Ranking eight arrangements of Li₂H⁵⁺ at R = 1 bohr

Two electrons move in the continuum around fixed charges Z = 3, 3 and 1. In atomic units Ĥ is the sum of h = −∇²/2 − ΣZ/r for each electron and the Coulomb energies among the electrons and among the centres. With R = 1, the shapes are:
(a) Li(1) and Li(2) are each a distance R from H, at an angle of 30° (C2v, in the yz plane)
(b) Li(1) and Li(2) are each a distance R from H, at an angle of 45° (C2v, in the yz plane)
(c) Li(1) and Li(2) are each a distance R from H, at an angle of 90° (C2v, in the yz plane)
(d) Li(1) and H are each a distance R from Li(2), at an angle of 90° (Cs)
(e) Li(1) and Li(2) are each a distance R from H, at an angle of 120° (C2v, in the yz plane)
(f) Li(1) and H are each a distance R from Li(2), at an angle of 120° (Cs)
(g) Li(1) and Li(2) are each a distance R from H, at an angle of 150° (C2v, in the yz plane)
(h) Li(1), Li(2) and H form an equilateral triangle of side R (C2v, in the yz plane)
How are their lowest singlets and triplets ordered?

Bounds are rounded outwards (lower ones down, upper ones up). Widths come from the printed bounds.

Each shape's own Coulomb energy, and certified bounds on its lowest one-electron levels, are:

shape | centres' energy | lower bounds on the levels of h
(a) | 9/0.5176 + 2·3/1 ≈ 23.39 | 1a₁ −12.115, 1b₂ −6.584, 2a₁ −5.447
(b) | 9/0.7654 + 2·3/1 ≈ 17.759 | 1a₁ −10.368, 1b₂ −7.101, 2a₁ −5.125
(c) | 2·3/1 + 9/1.4142 ≈ 12.364 | 1a₁ −8.109, 1b₂ −7.205, 2a₁ −4.426
(d) | 3/1 + 9/1 + 3/1.4142 ≈ 14.121 | 1a′ −9.097, 2a′ −7.157, 3a′ −4.643
(e) | 2·3/1 + 9/1.732 ≈ 11.196 | 1a₁ −7.569, 1b₂ −7.051, 2a₁ −4.245
(f) | 3/1 + 9/1 + 3/1.732 ≈ 13.732 | 1a′ −9.005, 2a′ −7.112, 3a′ −4.411
(g) | 2·3/1 + 9/1.9319 ≈ 10.659 | 1a₁ −7.333, 1b₂ −6.960, 2a₁ −4.218
(h) | 2·3/1 + 9/1 = 15 | 1a₁ −9.283, 1b₂ −7.269, 2a₁ −4.841

The electrons' repulsion is positive, so filling those levels gives a lower bound, called bare. Bazley's bound restores part of the repulsion, by the Cauchy–Schwarz inequality 1/r₁₂ ≥ (Q r₁₂ Q)⁻¹ on a set Q of orbital pairs. Correlated Gaussians give the upper bound. If that lies below Bazley's bound ρ on the next level of the same symmetry (or a later one, if several are treated together), their residual, weighted by the inverse kinetic energy, gives a third lower bound (Temple and Lehmann). The lowest singlet has no node and so is totally symmetric, while for other spins the lower bounds are taken over every symmetry and Gaussians are tried in the likeliest. The leading configurations' weights are uncertified. Energies below include the centres' own, unrounded. Each enclosure's width is divided by the difference between the table's highest and lowest upper bounds, and braces group overlapping enclosures.

singlet | lowest found | bare | Bazley | best enclosure | width
(a) | ¹A₁ (1a₁)² 99% | −0.844 | 1.161 | [1.29797308, 1.29797730] | 0.000095%
(b) | ¹A₁ (1a₁)² 98% | −2.977 | −1.329 | [−1.22787143, −1.22786384] | 0.00017%
(c) | ¹A₁ (1a₁)² 92% | −3.855 | −2.735 | [−2.6869841, −2.6869543] | 0.00067%
(d) | ¹A′ (1a′)² 97% | −4.073 | −2.659 | [−2.578941, −2.578824] | 0.0026%
(e) | ¹A₁ (1a₁)² 84% | −3.942 | −3.006 | [−2.9803491, −2.9803172] | 0.00072%
(f) | ¹A′ (1a′)² 97% | −4.278 | −2.872 | [−2.786368, −2.786262] | 0.0024%
(g) | ¹A₁ (1a₁)² 77% | −4.008 | −3.181 | [−3.1441907, −3.1441553] | 0.00080%
(h) | ¹A₁ (1a₁)² 98% | −3.566 | −2.150 | [−2.0742240, −2.0742129] | 0.00025%

So (g) < (e) < (f) < (c) < (d) < (h) < (b) < (a), with (g) the lowest of these by at least 0.1638062. Of 28 comparisons with the upper bounds, the bare bounds settle 9, Bazley's 28 and the best 28. Without the centres' energy the order is (a) < (b) < (h) < (d) < (f) < (c) < (e) < (g).

triplet | lowest found | bare | Bazley | best enclosure | width
(a) | ³B₂ 1a₁ 1b₂ 99% | 4.687 | 5.941 | [5.9708987, 5.9709537] | 0.00061%
(b) | ³B₂ 1a₁ 1b₂ over 99% | 0.290 | 1.392 | [1.4154160, 1.4154306] | 0.00016%
(c) | ³B₂ 1a₁ 1b₂ over 99% | −2.951 | −2.202 | [−2.18300972, −2.18300295] | 0.000075%
(d) | ³A′ 1a′ 2a′ over 99% | −2.133 | −1.188 | [−1.1641727, −1.1641013] | 0.00079%
(e) | ³B₂ 1a₁ 1b₂ over 99% | −3.424 | −2.791 | [−2.77981761, −2.77980812] | 0.00011%
(f) | ³A′ 1a′ 2a′ over 99% | −2.385 | −1.453 | [−1.4289921, −1.4289204] | 0.00080%
(g) | ³B₂ 1a₁ 1b₂ over 99% | −3.635 | −3.063 | [−3.0335345, −3.0335113] | 0.00026%
(h) | ³B₂ 1a₁ 1b₂ over 99% | −1.552 | −0.596 | [−0.5775540, −0.5775423] | 0.00013%

So (g) < (e) < (c) < (f) < (d) < (h) < (b) < (a), with (g) the lowest of these by at least 0.25369369. Of 28 comparisons with the upper bounds, the bare bounds settle 22, Bazley's 28 and the best 28. Without the centres' energy the order is (a) < (b) < (h) < (d) < (f) < (c) < (e) < (g).